Can He₂H⁴⁺ as a bent triatomic hold together at any size?

Nuclei 1–3, of charges 2, 1, 2, are fixed in the xy plane with R₁₂ = a, R₂₃ = 1.5a and an angle of 75° at 2, which the x axis bisects. An electron in ℝ³, at distances r₁, r₂, r₃ from them, has H = −½Δ − 2/r₁ − 1/r₂ − 2/r₃ in atomic units. Does its ground energy E(a), plus the nuclear repulsion, ever fall below He⁺'s −2? If the charges are multiplied by t, below which t* does some size fall under the scaled atom's −2t²?

Bounds are rounded outwards (lower ones down, upper ones up), with coefficients of −1/a² rounded up and sizes after "up to" rounded down. The gap comes from the printed bounds.

The point group is Cs, and no two sites are equivalent. The repulsion is u/a with u = 2/1 + 2/1.5 + 4/1.57, which with exact distances is between 5.87 and 5.88. So He₂H⁴⁺ can be bound only where B = a(−2 − E) exceeds u.

Large a. For any vector field F, ‖∇ψ + Fψ‖² ≥ 0 shows that E is above the least value of W = potential + ½div F − ½F². Take F radial, of size Z(1 − r²/(0.5a)²), within 0.5a of each nucleus Z, and zero elsewhere. There the other charges Z′, at distances xa, attract by at most Φ/a + Gr/a², with Φ = Σ Z′/x and G = Σ Z′/(x(x − 0.5)). So W ≥ −Z²/2 − Φ/a − Gr/a² + (Z²r²/2 − 2Zr)/(0.5a)². Minimizing over r leaves −Z²/2 − Φ/a − (2 + 0.25G/Z)²/(0.5a²). Outside, W is harmonic, and it jumps up on leaving a sphere, so it is no lower. With exact distances and Φ and G rounded up, E is above the least of these:
site 1: Φ = 1/1 + 2/1.57 ≈ 2.28 and G = 1/(1×0.5) + 2/(1.57×1.07) ≈ 3.19, giving −2 − 2.28/a − 11.6/a²;
site 2: Φ = 2/1 + 2/1.5 ≈ 3.34 and G = 2/(1×0.5) + 2/(1.5×1) ≈ 5.34, giving −0.5 − 3.34/a − 22.3/a²;
site 3: Φ = 1/1.5 + 2/1.57 ≈ 1.94 and G = 1/(1.5×1) + 2/(1.57×1.07) ≈ 1.86, giving −2 − 1.94/a − 9.97/a².

Small a. E rises with a (Lieb–Simon) from the united atom's −12.5, so B ≤ u up to a = 5.87/10.5 ≥ 0.55. Birman–Schwinger floors carry that on. They keep 4 shells of Sturmians a site, and overstate the attraction by giving all later shells the next one's strength, 1/5:
E(0.55) ≥ −6.34 covers a ≤ 5.87/4.34, so up to 1.3.
E(1.3) ≥ −4.03 covers a ≤ 5.87/2.03, so up to 2.8.
E(2.8) ≥ −3.41 covers a ≤ 5.87/1.41, so up to 4.1.
From 4.1 on, the large-a formula gives B ≤ 5.2 ≤ 5.87. So no size of this He₂H⁴⁺ is bound. With 1, 2 and 3 shells the steps only get to 1.4, 2.3 and 3.2. It takes 3 steps with 4 shells (60 ms) and 3 steps with 6 shells (0.2 s).

Charges times t, at size a/t, have t² times the energy and t³ times the repulsion, so t* = sup B/u. (Below it the cluster beats one atom and bare nuclei, though it may still break up in other ways.) The floors below use 12 shells, or where starred Neumann bracketing with a sphere around each nucleus. Between rows E rises, and a²E lies above its chord, being a minimum of functions linear in a. That gives a ceiling on B throughout the stretch from the row before. The last column, from Gaussians, is uncertified.
a | E ≥ | B ≤ | B ≤, throughout | B ≈
0.25 | −8.919 | 1.73 | 2.23 | 1.73
0.5 | −6.623 | 2.32 | 2.32 | 2.31
0.75 | −5.336 | 2.51 | 2.51 | 2.50
1 | −4.532 | 2.54 | 2.56 | 2.53
1.25 | −3.996 | 2.50 | 2.55 | 2.49
1.5 | −3.627 | 2.45 | 2.50 | 2.42
2 | −3.188 | 2.38 | 2.49 | 2.33
2.5 | −2.952 | 2.38 | 2.44 | 2.30
3 | −2.809 | 2.43 | 2.46 | 2.29
4 | −2.647 | 2.59 | 2.67 | 2.28
5 | −2.567 | 2.84 | 2.87 | 2.27
6 | −2.526 | 3.16 | 3.16 | 2.27
7.5 | −2.444* | 3.33 | 3.43 | 2.27
10 | −2.308* | 3.08 | 3.57 | 2.27
Beyond 10, the large-a formula gives B ≤ 3.44. At a = 1 a Sturmian trial function has E ≤ −4.519, so B reaches 2.51. The ceiling 3.57 comes from 7.5 ≤ a ≤ 10, where B is really about 2.27, so most of the slack there is in the floors. So 2.51/5.88 ≤ t* ≤ 3.57/5.87, or t* is in [0.426, 0.609], a gap of 43% of the lower end.